Three-index conditions on a few orbitals: HCNH, (7e, 7o)

The model geometry is planar Cs, with these bond lengths in Å: C–N 1.23; C–H1 1.11; N–H2 1.03. Angles: H1–C–N 125°, H2–N–C 118°. Dihedral: H1–C–N–H2 180°. H is the Coulomb Hamiltonian of 7 electrons in the 7 natural orbitals of a ²A′ CASSCF/STO-3G solution, with 4 inner orbitals (3 a′, 1 a″) kept full. This finite model is defined by its integrals in double precision, and its lower bounds say nothing about the continuum.

Orbitals (Cs labels; main atomic weights):
1 (a′): σ(C–N); N 2p 41%, N 2s 20%, C 2p 20%
2 (a′): σ(C–N); N 2p 61%, C 2s 22%
3 (a′): σ(C–H1); H1 1s 41%, C 2p 40%
4 (a′): in-plane π*(C–N); C 2p 57%, N 2p 19%
5 (a′): σ*(C–H1); H1 1s 52%, C 2p 32%
6 (a′): σ*(C–N); C 2p 33%, N 2p 31%, C 2s 20%
7 (a″): π*(C–N); C 2p 62%, N 2p 38%

The determinant Φ with occupations |2221000⟩ and unpaired spins up lies at −92.1797 hartree. E is H's lowest doublet eigenvalue, in millihartree (mEh) from there, and −E will be called the correlation energy. On which orbitals must T1 and T2′ be imposed to mend the DQG lower bound?

Energy bounds are rounded outwards (lower ones down, upper ones up). The gaps and percentages that follow come from the printed numbers.

⟨H⟩ is linear in the one- and two-electron density matrices (the moments), so its minimum under conditions that every state obeys is a lower bound, here certified in interval arithmetic. The minimizing moments are called the optimum. With annihilators a, occupations n = a†a and their total N, ⟨B†B⟩ ≥ 0 for any linear combination B of monomials aa (D), a†a† (Q) or a†a (G). For aaa (T1) or a†aa (T2), the three-electron terms cancel in ⟨B†B + BB†⟩ ≥ 0. T2′ is ⟨B†B + CC†⟩ ≥ 0, where C is of type a†aa and B adds single annihilators to it. With S_z = S = 1/2, the sum rules are ⟨X(N↑ − 4)⟩ = ⟨X(N↓ − 3)⟩ = ⟨XS₊⟩ = 0 for X = 1 or a†a.

Full CI (420 ²A′ functions) gives a state Ψ with the leading weights |2221000⟩ 0.976, |2201200⟩ 0.0061, |1122010⟩ 0.0021, |2112010⟩ 0.0017, |2021002⟩ 0.0015, |2202100⟩ 0.0013 and occupations 1.991, 1.986, 1.978, 1.005, 0.020, 0.013, 0.007. Ψ proves E ≤ −42.5137 and is numerically exact, so a lower bound's gap to that is its own slack. DQG gives E ≥ −51.34 in 0.8 s, a gap of 8.8263 mEh, or 21% of the correlation energy.

Restricted to k orbitals, T1 and T2′ are matrices with one row for each operator, or C(2k,3) + 2k C(2k,2) + 2k rows. The DQG optimum, with (uncertified) occupations 1.986, 1.976, 1.976, 1.001, 0.023, 0.016, 0.023, violates them by over 10⁻⁵ on 2 of the 21 pairs, 26 of the 35 triples and 35 of the 35 quadruples of orbitals. An eigenvalue is the least value of a condition's mean square over B with coefficients of norm 1. Each line below adds the conditions on one of the most violated sets to DQG, or on all sets of a size at once, as separate matrices.
orbitals | rows | lowest eigenvalue | E ≥ | DQG gap closed
{4,5} | 32 | −0.00053 | −51.34 | 0%
{3,4} | 32 | −0.00046 | −51.34 | 0%
{3,4,5} | 116 | −0.0027 | −51.17 | 1.9%
{2,3,5} | 116 | −0.0019 | −51.22 | 1.4%
{4,5,6} | 116 | −0.0015 | −51.26 | 0.9%
{2,3,4,5} | 288 | −0.0057 | −50.34 | 11%
{1,3,4,5} | 288 | −0.0042 | −50.53 | 9.2%
{3,4,5,6} | 288 | −0.0039 | −50.52 | 9.3%
{2,3,4,7} | 288 | −0.0038 | −51.10 | 2.7%
all pairs | 672 | – | −51.33 | 0.1%
all triples | 4060 | – | −50.84 | 5.7%

Now grow the best of those quadruples, 2 [σ(C–N)], 3 [σ(C–H1)], 4 [in-plane π*(C–N)] and 5 [σ*(C–H1)], by adding each time the orbital that exposes the lowest eigenvalue. The DQG optimum violates T1 on the set. For B = a₅↓a₄↓a₃↑ (braces are anticommutators), {B†, B} = n₃↑n₄↓n₅↓ + (1−n₃↑)(1−n₄↓)(1−n₅↓) = 1 − n₃↑ − n₄↓ − n₅↓ + n₃↑n₄↓ + n₃↑n₅↓ + n₄↓n₅↓ has the mean 0.0014 in Ψ, but −0.0015 in that optimum.
The DQG optimum violates T2′ on the set. Take B₁ = a†₄↓a₃↓a₂↑ and B₂ = a†₂↓a₅↑a₃↓.
rounded mean of | Ψ | DQG
{B₁†, B₁} = n₂↑n₃↓(1−n₄↓) + (1−n₂↑)(1−n₃↓)n₄↓ = n₄↓ + n₂↑n₃↓ − n₂↑n₄↓ − n₃↓n₄↓ | 0.9798 | 0.9798
{B₂†, B₂} = (1−n₂↓)n₃↓n₅↑ + n₂↓(1−n₃↓)(1−n₅↑) | 0.0024 | 0.0002
{B₁†, B₂} = −[n₃↓ + (1−n₃↓)]a†₂↑a†₂↓a₅↑a₄↓ = −a†₂↑a†₂↓a₅↑a₄↓ | −0.0174 | −0.0310
In the last column the cross term's size exceeds the Cauchy–Schwarz limit √(0.9798×0.0002) = 0.0140. For B = B₁ + 21B₂, ⟨B†B + BB†⟩ = 0.9798 + 441×0.0002 − 42×0.0310 = −0.2340, against 1.3074 in Ψ. With 288 rows on {2,3,4,5} (1.3 s), E ≥ −50.34: 11% of the DQG gap is closed.

Adding orbital 1, 6 or 7 would expose an eigenvalue of −0.0040, −0.0045 or −0.0023, so 6 [σ*(C–N)] is next. The previous optimum violates T1 on the enlarged set. Take B₁ = a₆↑a₃↓a₂↓ and B₂ = a₅↑a₃↓a₂↓.
rounded mean of | Ψ | optimum
{B₁†, B₁} = n₂↓n₃↓n₆↑ + (1−n₂↓)(1−n₃↓)(1−n₆↑) = 1 − n₂↓ − n₃↓ − n₆↑ + n₂↓n₃↓ + n₂↓n₆↑ + n₃↓n₆↑ | 0.0035 | 0.0017
{B₂†, B₂} = n₂↓n₃↓n₅↑ + (1−n₂↓)(1−n₃↓)(1−n₅↑) | 0.0018 | 0.0006
{B₁†, B₂} = [n₂↓n₃↓ − (1−n₂↓)(1−n₃↓)]a†₆↑a₅↑ = −(1 − n₂↓ − n₃↓)a†₆↑a₅↑ | −0.0005 | −0.0017
In the last column the cross term's size exceeds the Cauchy–Schwarz limit √(0.0017×0.0006) = 0.0010. For B = B₁ + B₂, ⟨B†B + BB†⟩ = 0.0017 + 0.0006 − 2×0.0017 = −0.0011, against 0.0043 in Ψ.
The previous optimum violates T2′ on the enlarged set. Take B₁ = a†₅↑a₆↓a₄↓, B₂ = a†₅↑a₆↓a₅↓ and B₃ = a†₆↑a₅↓a₄↓.
rounded mean of | Ψ | optimum
{B₁†, B₁} = n₄↓(1−n₅↑)n₆↓ + (1−n₄↓)n₅↑(1−n₆↓) = n₅↑ − n₄↓n₅↑ + n₄↓n₆↓ − n₅↑n₆↓ | 0.0102 | 0.0084
{B₂†, B₂} = (1−n₅↑)n₅↓n₆↓ + n₅↑(1−n₅↓)(1−n₆↓) | 0.0025 | 0.0012
{B₃†, B₃} = n₄↓n₅↓(1−n₆↑) + (1−n₄↓)(1−n₅↓)n₆↑ | 0.0033 | 0.0010
{B₁†, B₂} = [(1−n₅↑)n₆↓ − n₅↑(1−n₆↓)]a†₄↓a₅↓ = −(n₅↑ − n₆↓)a†₄↓a₅↓ | 0.0027 | 0.0029
{B₁†, B₃} = −[n₄↓ + (1−n₄↓)]a†₆↑a†₆↓a₅↓a₅↑ = −a†₆↑a†₆↓a₅↓a₅↑ | −0.0010 | −0.0017
{B₂†, B₃} = −[n₅↓ + (1−n₅↓)]a†₆↑a†₆↓a₅↑a₄↓ = −a†₆↑a†₆↓a₅↑a₄↓ | 0.0002 | 0.0009
For B = B₁ − 2B₂ + 2B₃, the last column gives ⟨B†B + BB†⟩ = 0.0084 + 4×0.0012 + 4×0.0010 − 4×0.0029 − 4×0.0017 − 8×0.0009 = −0.0084, against 0.0170 in Ψ. With 580 rows on {2,3,4,5,6} (2.4 s), E ≥ −47.86: 39% of the DQG gap is closed.

Adding orbital 1 or 7 would expose an eigenvalue of −0.0051 or −0.0031, so 1 [σ(C–N)] is next. The previous optimum violates T1 on the enlarged set. Take B₁ = a₆↓a₃↓a₂↓ and B₂ = a₆↓a₂↓a₁↓.
rounded mean of | Ψ | optimum
{B₁†, B₁} = n₂↓n₃↓n₆↓ + (1−n₂↓)(1−n₃↓)(1−n₆↓) = 1 − n₂↓ − n₃↓ − n₆↓ + n₂↓n₃↓ + n₂↓n₆↓ + n₃↓n₆↓ | 0.0017 | 0.0020
{B₂†, B₂} = n₁↓n₂↓n₆↓ + (1−n₁↓)(1−n₂↓)(1−n₆↓) | 0.0007 | 0.0010
{B₁†, B₂} = −[n₂↓n₆↓ − (1−n₂↓)(1−n₆↓)]a†₃↓a₁↓ = (1 − n₂↓ − n₆↓)a†₃↓a₁↓ | 0.0007 | 0.0019
In the last column the cross term's size exceeds the Cauchy–Schwarz limit √(0.0020×0.0010) = 0.0014. For B = B₁ − B₂, ⟨B†B + BB†⟩ = 0.0020 + 0.0010 − 2×0.0019 = −0.0008, against 0.0010 in Ψ.
The previous optimum violates T2′ on the enlarged set. Take B₁ = a†₄↓a₆↑a₂↑, B₂ = a†₁↓a₂↑a₁↑ and B₃ = a†₄↓a₆↑a₁↑.
rounded mean of | Ψ | optimum
{B₁†, B₁} = n₂↑(1−n₄↓)n₆↑ + (1−n₂↑)n₄↓(1−n₆↑) = n₄↓ − n₂↑n₄↓ + n₂↑n₆↑ − n₄↓n₆↑ | 0.00279 | 0.00298
{B₂†, B₂} = n₁↑(1−n₁↓)n₂↑ + (1−n₁↑)n₁↓(1−n₂↑) | 0.00273 | 0.00275
{B₃†, B₃} = n₁↑(1−n₄↓)n₆↑ + (1−n₁↑)n₄↓(1−n₆↑) | 0.00226 | 0.00133
{B₁†, B₂} = −[n₂↑ + (1−n₂↑)]a†₁↓a†₆↑a₄↓a₁↑ = −a†₁↓a†₆↑a₄↓a₁↑ | −0.00063 | −0.00070
{B₁†, B₃} = [(1−n₄↓)n₆↑ − n₄↓(1−n₆↑)]a†₂↑a₁↑ = −(n₄↓ − n₆↑)a†₂↑a₁↑ | −0.00100 | −0.00203
{B₂†, B₃} = [n₁↑ + (1−n₁↑)]a†₂↑a†₄↓a₆↑a₁↓ = a†₂↑a†₄↓a₆↑a₁↓ | 0.00107 | 0.00179
For B = B₁ − B₂ + 2B₃, the last column gives ⟨B†B + BB†⟩ = 0.00298 + 0.00275 + 4×0.00133 + 2×0.00070 − 4×0.00203 − 4×0.00179 = −0.00283, against 0.00754 in Ψ. With 1,024 rows on {1,2,3,4,5,6} (8.8 s), E ≥ −42.997: 95% of the DQG gap is closed.

Orbital 7 [π*(C–N)] comes last. With 1,652 rows on {1,2,3,4,5,6,7} (12 s), E ≥ −42.6061: 99% of the DQG gap is closed, and 0.0924 mEh (0.22% of the correlation energy) is left.

Leaving one orbital out loses part of the full gain, from DQG to T1 and T2′ on all orbitals:
orbital | occupation in Ψ | E ≥ | share of the full gain lost
1 [σ(C–N)] | 1.991 | −47.13 | 52%
2 [σ(C–N)] | 1.986 | −47.48 | 56%
3 [σ(C–H1)] | 1.978 | −48.25 | 65%
4 [in-plane π*(C–N)] | 1.005 | −47.67 | 58%
5 [σ*(C–H1)] | 0.020 | −47.52 | 56%
6 [σ*(C–N)] | 0.013 | −47.28 | 54%
7 [π*(C–N)] | 0.007 | −42.997 | 4.5%

So 6 of the 7 orbitals, with 62% of the rows, bring 96% of what all 7 gain.